Bounding H² instead of H: eight Majorana fermions with five couplings

The γᵢ are Hermitian, with γᵢγⱼ + γⱼγᵢ = 2δᵢⱼ, and act on 16 states, of both fermion parities. A string is a Hermitian product such as iγ₁γ₂, and squares to 1. Enclose the lowest eigenvalue E₀ of
  (a) H = −iγ₁γ₂ + 2γ₁γ₂γ₄γ₅ + γ₁γ₂γ₄γ₈ − 2γ₁γ₃γ₅γ₇ + 2γ₂γ₄γ₆γ₈
  (b) H = 3iγ₁γ₂ − 3γ₁γ₂γ₄γ₅ − 3γ₁γ₂γ₄γ₈ − 4γ₁γ₃γ₅γ₇ + 3γ₂γ₄γ₆γ₈

Bounds, including intermediate ones, are rounded outwards (lower ones down, upper ones up). Percentages come from the rounded numbers as printed.

(a) A sum Σ aP of mutually anticommuting strings squares to Σ a², so it is at least −√(Σ a²). Splitting the terms into such groups,
  −iγ₁γ₂ − 2γ₁γ₃γ₅γ₇ ≥ −√(1 + 4) = −√5
  γ₁γ₂γ₄γ₈ + 2γ₂γ₄γ₆γ₈ ≥ −√(1 + 4) = −√5
  2γ₁γ₂γ₄γ₅ ≥ −2
and E₀ ≥ −2 − 2√5 ≥ −6.4722.

In H², only commuting pairs leave cross terms:
  2(−iγ₁γ₂)(2γ₁γ₂γ₄γ₅) = 4iγ₄γ₅
  2(−iγ₁γ₂)(γ₁γ₂γ₄γ₈) = 2iγ₄γ₈
  2(2γ₁γ₂γ₄γ₅)(−2γ₁γ₃γ₅γ₇) = 8γ₂γ₃γ₄γ₇
  2(2γ₁γ₂γ₄γ₅)(2γ₂γ₄γ₆γ₈) = −8γ₁γ₅γ₆γ₈
  2(−2γ₁γ₃γ₅γ₇)(2γ₂γ₄γ₆γ₈) = −8γ₁γ₂γ₃γ₄γ₅γ₆γ₇γ₈
So H² = 14 + 4iγ₄γ₅ + 2iγ₄γ₈ + 8γ₂γ₃γ₄γ₇ − 8γ₁γ₅γ₆γ₈ − 8γ₁γ₂γ₃γ₄γ₅γ₆γ₇γ₈.

Grouping again,
  4iγ₄γ₅ + 8γ₂γ₃γ₄γ₇ + 2iγ₄γ₈ ≤ √(16 + 64 + 4) = 2√21
  −8γ₁γ₅γ₆γ₈ − 8γ₁γ₂γ₃γ₄γ₅γ₆γ₇γ₈ ≤ 16 (term by term)
Thus H² ≤ 30 + 2√21 and E₀ ≥ −6.2583.

Squaring once more helps. B = H² − 14 has B² = 212 + 64iγ₁γ₂γ₃γ₆γ₇γ₈ − 32iγ₁γ₂γ₃γ₅γ₆γ₇ − 128γ₁γ₂γ₃γ₄γ₅γ₆γ₇γ₈ − 128γ₁γ₅γ₆γ₈ + 128γ₂γ₃γ₄γ₇, where
  −32iγ₁γ₂γ₃γ₅γ₆γ₇ − 128γ₁γ₅γ₆γ₈ + 64iγ₁γ₂γ₃γ₆γ₇γ₈ ≤ √(1024 + 16384 + 4096) = 32√21
  128γ₂γ₃γ₄γ₇ − 128γ₁γ₂γ₃γ₄γ₅γ₆γ₇γ₈ ≤ 256 (term by term)
so B ≤ 24.792 and E₀ ≥ −6.2284.

For an upper bound, start from the uniform mixture with γ₁γ₂γ₄γ₅ = γ₂γ₄γ₆γ₈ = −1, γ₁γ₃γ₅γ₇ = 1. With c = cos θ and s = sin θ, U = exp(iθG/2) has U†PU = cP + i·sPG if P anticommutes with G. Apply U in turn for
  G = γ₁γ₄γ₆γ₈, c₁ = 24/25, s₁ = −7/25
  G = iγ₅γ₈, c₂ = 40/41, s₂ = 9/41
Only products of the fixed strings have nonzero means in the starting state, so ⟨iγ₁γ₂⟩ = −s₁ = 7/25, ⟨γ₁γ₂γ₄γ₅⟩ = −c₂ = −40/41, ⟨γ₁γ₂γ₄γ₈⟩ = −s₂ = −9/41, ⟨γ₁γ₃γ₅γ₇⟩ = c₁c₂ = 192/205, ⟨γ₂γ₄γ₆γ₈⟩ = −c₁c₂ = −192/205. This gives ⟨H⟩ = −7/25 + 2·(−40/41) − 9/41 − 2·(192/205) + 2·(−192/205) = −6352/1025 ≤ −6.1970.

Hence −6.2284 ≤ E₀ ≤ −6.1970, a gap of 0.51% of the trial energy's depth below the spectrum's mean (at 0). Numerically (uncertified) E₀ ≈ −6.2140, so the upper bound has 54% of the slack.

(b) Grouping the terms,
  3iγ₁γ₂ − 4γ₁γ₃γ₅γ₇ ≥ −√(9 + 16) = −5
  −3γ₁γ₂γ₄γ₈ + 3γ₂γ₄γ₆γ₈ ≥ −√(9 + 9) = −3√2
  −3γ₁γ₂γ₄γ₅ ≥ −3
and E₀ ≥ −8 − 3√2 ≥ −12.2427.

The cross terms are
  2(3iγ₁γ₂)(−3γ₁γ₂γ₄γ₅) = 18iγ₄γ₅
  2(3iγ₁γ₂)(−3γ₁γ₂γ₄γ₈) = 18iγ₄γ₈
  2(−3γ₁γ₂γ₄γ₅)(−4γ₁γ₃γ₅γ₇) = −24γ₂γ₃γ₄γ₇
  2(−3γ₁γ₂γ₄γ₅)(3γ₂γ₄γ₆γ₈) = 18γ₁γ₅γ₆γ₈
  2(−4γ₁γ₃γ₅γ₇)(3γ₂γ₄γ₆γ₈) = −24γ₁γ₂γ₃γ₄γ₅γ₆γ₇γ₈
So H² = 52 + 18iγ₄γ₅ + 18iγ₄γ₈ − 24γ₂γ₃γ₄γ₇ + 18γ₁γ₅γ₆γ₈ − 24γ₁γ₂γ₃γ₄γ₅γ₆γ₇γ₈.

Grouping again,
  18iγ₄γ₅ − 24γ₂γ₃γ₄γ₇ + 18iγ₄γ₈ ≤ √(324 + 576 + 324) = 6√34
  18γ₁γ₅γ₆γ₈ − 24γ₁γ₂γ₃γ₄γ₅γ₆γ₇γ₈ ≤ 42 (term by term)
Thus H² ≤ 94 + 6√34 and E₀ ≥ −11.3572.

Squaring once more helps. B = H² − 52 has B² = 2124 + 864iγ₁γ₂γ₃γ₆γ₇γ₈ − 864iγ₁γ₂γ₃γ₅γ₆γ₇ − 864γ₁γ₂γ₃γ₄γ₅γ₆γ₇γ₈ + 1152γ₁γ₅γ₆γ₈ − 864γ₂γ₃γ₄γ₇, where
  −864iγ₁γ₂γ₃γ₅γ₆γ₇ + 1152γ₁γ₅γ₆γ₈ + 864iγ₁γ₂γ₃γ₆γ₇γ₈ ≤ √(746496 + 1327104 + 746496) = 288√34
  −864γ₂γ₃γ₄γ₇ − 864γ₁γ₂γ₃γ₄γ₅γ₆γ₇γ₈ ≤ 1728 (term by term)
so B ≤ 74.3729 and E₀ ≥ −11.2416.

For an upper bound, start from the uniform mixture with γ₁γ₂γ₄γ₅ = γ₁γ₃γ₅γ₇ = 1, γ₂γ₄γ₆γ₈ = −1. Apply U in turn for
  G = γ₁γ₄γ₆γ₈, c₁ = 12/13, s₁ = 5/13
  G = iγ₅γ₈, c₂ = 24/25, s₂ = 7/25
Then ⟨iγ₁γ₂⟩ = −s₁ = −5/13, ⟨γ₁γ₂γ₄γ₅⟩ = c₂ = 24/25, ⟨γ₁γ₂γ₄γ₈⟩ = s₂ = 7/25, ⟨γ₁γ₃γ₅γ₇⟩ = c₁c₂ = 288/325, ⟨γ₂γ₄γ₆γ₈⟩ = −c₁c₂ = −288/325. This gives ⟨H⟩ = 3·(−5/13) − 3·(24/25) − 3·(7/25) − 4·(288/325) + 3·(−288/325) = −144/13 ≤ −11.0769.

Hence −11.2416 ≤ E₀ ≤ −11.0769, a gap of 1.5% of the trial energy's depth below the spectrum's mean (at 0). Numerically E₀ ≈ −11.1854, so the upper bound has 66% of the slack.